Quantum bond vibrations in [18]annulene, C₁₈H₁₈

In a Su–Schrieffer–Heeger model without Coulomb terms, 18 π electrons in all, each of spin ½, move on 18 carbon atoms, bonded along 1–2–3–4–5–6–7–8–9–10–11–12–13–14–15–16–17–18–1. The one-electron matrix h has −t on each of the 18 bonds, and each t is the coordinate of its own untruncated oscillator, with the potential (t − 1)²/κ and the quantum ω. In units of an unstrained bond's hopping, κ = 0.4 and ω = 0.2. Enclose the ground energy E, counted from the free oscillators' zero-point energy.

Bounds are rounded outwards (lower ones down, upper ones up), and both terms of a bond's energy are rounded so as to lower it. The tables' gaps come from the printed numbers.

At t = 1, det(x + h) = (x − 1)²(x + 1)²(x − 2)(x + 2)(x³ − 3x − 1)²(x³ − 3x + 1)². The occupied Hückel levels are −2.000, −1.879, −1.879, −1.532, −1.532, −1.000, −1.000, −0.347, −0.347, which before rounding give −23.035. A Lewis structure that doubles 1–18, 2–3, 4–5, 6–7, 8–9, 10–11, 12–13, 14–15, 16–17, at t = 1.4, gives E ≤ −9·2.4 = −21.6.

At any geometry the electrons' energy is at least −tr|X|, with X = h − μ, and tr|X| ≤ tr(A + XA⁻¹X)/2 for every matrix A > 0. That is quadratic in the t's, so H lies above a set of softened harmonic oscillators. For μ = 0 and a diagonal A, each atom adds −A/2. A bond gains −ct², with c the mean of 1/A on its two atoms, and its ground energy is −c/(1 − κc) + (ω/2)(√(1 − κc) − 1).
A = 1.8, as in McClelland's bound, gives E ≥ −18·0.9 − 18(0.7143 + 0.0119) = −29.2716.

From above, relaxing the bonds to t = 1 + κp, with p the bond order, moves the levels to −2.51, −2.36, −2.36, −1.92, −1.92, −1.26, −1.26, −0.44, −0.44, at an elastic cost of 2.948. From the unrounded levels, that determinant gives E ≤ −25.982, and mixing in states with one phonon and one electron–hole pair gives E ≤ −26.063 (50 ms). The unrounded levels' HOMO–LUMO gap goes from 0.695 to 0.872. The tables give upper minus lower bound relative to the upper bound's gain over Hückel, here 3.028. The choice A = |X|, with μ at the Fermi level, makes the inequality exact at one geometry. At the relaxed one its diagonal is 1.61, 1.61, 1.61, 1.61, 1.61, 1.61, 1.61, 1.61, 1.61, 1.61, 1.61, 1.61, 1.61, 1.61, 1.61, 1.61, 1.61, 1.61. The first row is worked above, and each later bound is a separate certificate with a full matrix A.
A | E ≥ | gap
a number | −29.2716 | 106%
|X| with every t ≈ 1.26 | −26.369 | 10%
|X| at the relaxed geometry | −26.369 | 10%
optimized (7 ms) | −26.353 | 9.6%

At the relaxed geometry the comparison potential touches the true one and is convex, so for classical nuclei that geometry is the global minimum (to 10⁻⁶ in energy). The optimized A leaves frequencies of 0.71 to 0.89 times ω. Against the determinant it loses 0.371, 3.7% of that in the potential's minimum and 96.3% in zero-point energy, while the phonon admixture gains 0.081. Uncertified:
bonds | Hückel p | relaxed t | mean t in the lower bound
1–2, 1–18, 2–3, 3–4, 4–5, 5–6, 6–7, 7–8 and 10 more | 0.64 | 1.26 | 1.25

one change | range of relaxed t | E ≥, relaxed A | E ≥, optimized A | E ≤ | gap
ω = 0.03 | as above | −26.041 | −26.041 | −25.996 | 1.5%
ω = 0.3 | as above | −26.561 | −26.528 | −26.097 | 14%
ω = 0.5 | as above | −26.946 | −26.863 | −26.155 | 23%
ω = 1 | as above | −27.909 | −27.641 | −26.266 | 43%
κ = 0.1 | 1.06 | −23.876 | −23.875 | −23.796 | 10%
κ = 0.2 | 1.13 | −24.710 | −24.706 | −24.554 | 10%
κ = 0.3 | 1.19 | −25.541 | −25.532 | −25.309 | 9.8%
κ = 1.2 | 1.52 to 1.99 | unstable | −32.842 | −32.093 | 8.3%
κ = 1.5 | 1.54 to 2.31 | unstable | −35.287 | −34.476 | 7.1%